Binary alloy on the AlB₂-type lattice, with V₁, V₂, V₃′, ε_A and ε_B

The infinite AlB₂-type lattice consists of the integer points (x, y, z) with z even and x − y divisible by 3 (type A), or z odd and x − y not divisible by 3 (type B), with metric R² = 2x² + 2xy + 2y² + z². Each site has an occupation n = 0 or 1, and H = Σ V nᵢnⱼ, counting each pair once, with couplings labelled by symmetry class. A solute atom also costs ε_A on type A and ε_B on type B. A solute atom has n = 1, and a host atom n = 0.

class | R² | example | pairs per site
1 | 2 | (1,0,1) to (0,1,1), B–B | 1
2 | 3 | (0,0,0) to (1,0,1), A–B | 4
3′ | 4 | (0,0,0) to (0,0,2), A–A | 1/3

Bound the least energy per site E₀ at each concentration θ from 0 to 1, for (V₁, V₂, V₃′, ε_A, ε_B) = (8, 6, 3, 0, 8), (5, 4, 5, 4, 0), (3, 1, 1, 0, 2), (20, 10, 11, 0, 10) and (3, 1, 1, 0, 1).

With spatial averages θ = ⟨n⟩ and P = ⟨nᵢnⱼ⟩, the energy per site is E = V₁P₁ + 4V₂P₂ + (1/3)V₃′P₃′ + (1/3)ε_A θ_A + (2/3)ε_B θ_B. An inequality that holds in every state of a small cluster can be averaged over all the cluster's symmetry images. That makes it a linear constraint on these moments in any configuration, periodic or not. Below, a, b, c, … are the values on a cluster's sites, in order, and brackets give the classes of their pairs. Coexisting domains of two structures attain the chord between their points (θ, E). Kanamori's method proves a chord to be E₀ by writing E minus the chord as a sum of nonnegative terms. Overall θ = (θ_A + 2θ_B)/3.

For (8, 6, 3, 0, 8), E = (16/3)θ_B + 8P₁ + 24P₂ + P₃′. A search of periodic cells suggests these structures, with moments (θ_A, θ_B, P₁, P₂, P₃′):
I: the pure host; (0, 0, 0, 0, 0); θ = 0, E = 0
II: solute atoms only where z ≡ 0 mod 4 (6-site cell, space group P6/mmm); (1/2, 0, 0, 0, 0); θ = 1/6, E = 0
III: solute atoms on type A and host atoms on type B; (1, 0, 0, 0, 1); θ = 1/3, E = 1
IV: host atoms on type A and solute atoms on type B; (0, 1, 1, 0, 0); θ = 2/3, E = 40/3
V: host atoms only where z ≡ 0 mod 4 (6-site cell, space group P6/mmm); (1/2, 1, 1, 1/2, 0); θ = 5/6, E = 76/3
VI: the pure solute; (1, 1, 1, 1, 1); θ = 1, E = 115/3

Chord I–II is exact, as E = (16/3)θ_B + 8P₁ + 24P₂ + P₃′ ≥ 0.
On the pair a (0,0,0), b (0,0,2) [types AA; in class 3′], L₁ = ⟨(1−a)(1−b)⟩ = 1 − 2θ_A + P₃′ ≥ 0.
Chord II–III is exact, as E − (6θ − 1) = L₁ + (4/3)θ_B + 8P₁ + 24P₂ ≥ 0.
On (0,0,0), (1,0,1) [types AB; in class 2], L₂ = ⟨(1−a)(1−b)⟩ = 1 − θ_A − θ_B + P₂ ≥ 0.
On the triangle a (0,0,0), b (1,0,1), c (0,0,2) [types ABA; ab, bc in class 2; ac in 3′], the integer N = a+b+c has ⟨N⟩ = 2θ_A + θ_B and ⟨N²⟩ = 2θ_A + θ_B + 4P₂ + 2P₃′, so (N−1)(N−2) ≥ 0 gives L₃ = 1 − 2θ_A − θ_B + 2P₂ + P₃′ ≥ 0.
On (0,0,0), (1,0,1), (0,1,1) [types ABB; bc in 1; ab, ac in 2], (a+b+c−1)(a+b+c−2) ≥ 0 gives L₄ = 1 − θ_A − 2θ_B + P₁ + 2P₂ ≥ 0.
Chord III–IV is exact, as E − (37θ − 34/3) = (7/3)L₂ + L₃ + 8L₄ + (11/3)P₂ ≥ 0.
On (1,0,1), (0,1,1) [types BB; in class 1], L₅ = ⟨(1−a)(1−b)⟩ = 1 − 2θ_B + P₁ ≥ 0.
Chord IV–V is exact, as E − (72θ − 104/3) = 24L₂ + 8L₅ + (8/3)(1 − θ_B) + P₃′ ≥ 0.
Chord V–VI is exact, as E − (78θ − 119/3) = L₁ + 24L₂ + 8L₅ + (20/3)(1 − θ_B) ≥ 0.

The formation energies E − (115/3)θ are −115/18 (II), −106/9 (III), −110/9 (IV) and −119/18 (V). A linear program at fixed θ also bounds E₀, starting from the range that the one-site moments leave each term alone (Fréchet's inequalities). At the θ of II, III, IV and V these already give E₀ ≥ 0, 1, 40/3 and 76/3, which they attain. The L add nothing there.

For (5, 4, 5, 4, 0), E = (4/3)θ_A + 5P₁ + 16P₂ + (5/3)P₃′. The candidates are:
I: θ = 0, E = 0
VII: solute atoms only where x − y ≡ 1 mod 3 (3-site cell, space group P-6m2); (0, 1/2, 0, 0, 0); θ = 1/3, E = 0
IV: θ = 2/3, E = 5
V: θ = 5/6, E = 41/3
VI: θ = 1, E = 24

Chord I–VII is exact, as E = (4/3)θ_A + 5P₁ + 16P₂ + (5/3)P₃′ ≥ 0.
Chord VII–IV is exact, as E − (15θ − 5) = (11/3)L₄ + (4/3)L₅ + (26/3)P₂ + (5/3)P₃′ ≥ 0.
Chord IV–V is exact, as E − (52θ − 89/3) = 16L₂ + 5L₅ + (26/3)(1 − θ_B) + (5/3)P₃′ ≥ 0.
Chord V–VI is exact, as E − (62θ − 38) = (5/3)L₁ + 16L₂ + 5L₅ + (46/3)(1 − θ_B) ≥ 0.
The formation energies E − 24θ are −8 (VII), −11 (IV) and −19/3 (V).

For (3, 1, 1, 0, 2), E = (4/3)θ_B + 3P₁ + 4P₂ + (1/3)P₃′. The candidates are:
I: θ = 0, E = 0
II: θ = 1/6, E = 0
III: θ = 1/3, E = 1/3
VIII: host atoms only where x − y ≡ 2 mod 3 (3-site cell, space group P-6m2); (1, 1/2, 0, 1/2, 1); θ = 2/3, E = 3
VI: θ = 1, E = 26/3

Chord I–II is exact, as E = (4/3)θ_B + 3P₁ + 4P₂ + (1/3)P₃′ ≥ 0.
Chord II–III is exact, as E − (2θ − 1/3) = (1/3)L₁ + 3P₁ + 4P₂ ≥ 0.
Chord III–VIII is exact, as E − (8θ − 7/3) = (1/3)L₁ + 2L₄ + P₁ ≥ 0.
Chord VIII–VI is exact, as E − (17θ − 25/3) = (1/3)L₁ + 4L₂ + 3L₅ + (1 − θ_A) ≥ 0.
The formation energies E − (26/3)θ are −13/9 (II), −23/9 (III) and −25/9 (VIII).

For (20, 10, 11, 0, 10), E = (20/3)θ_B + 20P₁ + 40P₂ + (11/3)P₃′. The candidates are:
I: θ = 0, E = 0
II: θ = 1/6, E = 0
VII: θ = 1/3, E = 10/3
IX: solute atoms only where 4x − 4y + 3z ≡ 0, 5, 7 mod 12 (6-site cell, space group P-3m1); (1/2, 1/2, 0, 1/4, 0); θ = 1/2, E = 40/3
IV: θ = 2/3, E = 80/3
V: θ = 5/6, E = 140/3
VI: θ = 1, E = 211/3

Chord I–II is exact, as E = (20/3)θ_B + 20P₁ + 40P₂ + (11/3)P₃′ ≥ 0.
On the tetrahedron a (0,0,0), b (1,0,1), c (0,1,1), d (0,0,2) [types ABBA; bc in 1; ab, ac, bd, cd in 2; ad in 3′], N = a+b+c+d has ⟨N⟩ = 2θ_A + 2θ_B and ⟨N²⟩ = 2θ_A + 2θ_B + 2P₁ + 8P₂ + 2P₃′, so (N−1)(N−2) ≥ 0 gives L₆ = 1 − 2θ_A − 2θ_B + P₁ + 4P₂ + P₃′ ≥ 0.
Chord II–VII is exact, as E − (20θ − 10/3) = (10/3)L₆ + (50/3)P₁ + (80/3)P₂ + (1/3)P₃′ ≥ 0.
Chord VII–IX is exact, as E − (60θ − 50/3) = (38/3)L₄ + (1/3)L₅ + (11/3)L₆ + (10/3)P₁ ≥ 0.
On the sites of L₆, N = a+b+c+d has ⟨N⟩ = 2θ_A + 2θ_B and ⟨N²⟩ = 2θ_A + 2θ_B + 2P₁ + 8P₂ + 2P₃′, so (N−2)(N−3) ≥ 0 gives L₇ = 3 − 4θ_A − 4θ_B + P₁ + 4P₂ + P₃′ ≥ 0.
Chord IX–IV is exact, as E − (80θ − 80/3) = (40/3)L₄ + (10/3)L₅ + (10/3)L₇ + (1/3)P₃′ ≥ 0.
Chord IV–V is exact, as E − (120θ − 160/3) = (76/3)L₂ + (49/3)L₅ + (11/3)L₇ + (2/3)(1 − θ_B) ≥ 0.
Chord V–VI is exact, as E − (142θ − 215/3) = (11/3)L₁ + 40L₂ + 20L₅ + 8(1 − θ_B) ≥ 0.
The formation energies E − (211/3)θ are −211/18 (II), −181/9 (VII), −131/6 (IX), −182/9 (IV) and −215/18 (V). At θ = 2/3 the linear program's bound, with Fréchet's inequalities always kept, drops from 80/3 to 77/3 without L₇. No other single L matters there.

For (3, 1, 1, 0, 1), E = (2/3)θ_B + 3P₁ + 4P₂ + (1/3)P₃′. The candidates are:
I: θ = 0, E = 0
II: θ = 1/6, E = 0
VII: θ = 1/3, E = 1/3
IX: θ = 1/2, E = 4/3
VIII: θ = 2/3, E = 8/3
VI: θ = 1, E = 8

Chord I–II is exact, as E = (2/3)θ_B + 3P₁ + 4P₂ + (1/3)P₃′ ≥ 0.
Chord II–VII is exact, as E − (2θ − 1/3) = (1/3)L₆ + (8/3)P₁ + (8/3)P₂ ≥ 0.
Chord VII–IX is exact, as E − (6θ − 5/3) = (4/3)L₄ + (1/3)L₆ + (4/3)P₁ ≥ 0.
Chord IX–VIII is exact, as E − (8θ − 8/3) = (4/3)L₄ + (1/3)L₅ + (1/3)L₇ + P₁ ≥ 0.
Chord VIII–VI is exact, as E − (16θ − 8) = (1/3)L₁ + 4L₂ + 3L₅ + (2/3)(1 − θ_A) ≥ 0.
The formation energies E − 8θ are −4/3 (II), −7/3 (VII), −8/3 (IX) and −8/3 (VIII).

The searches whose results were kept took 0.5 s.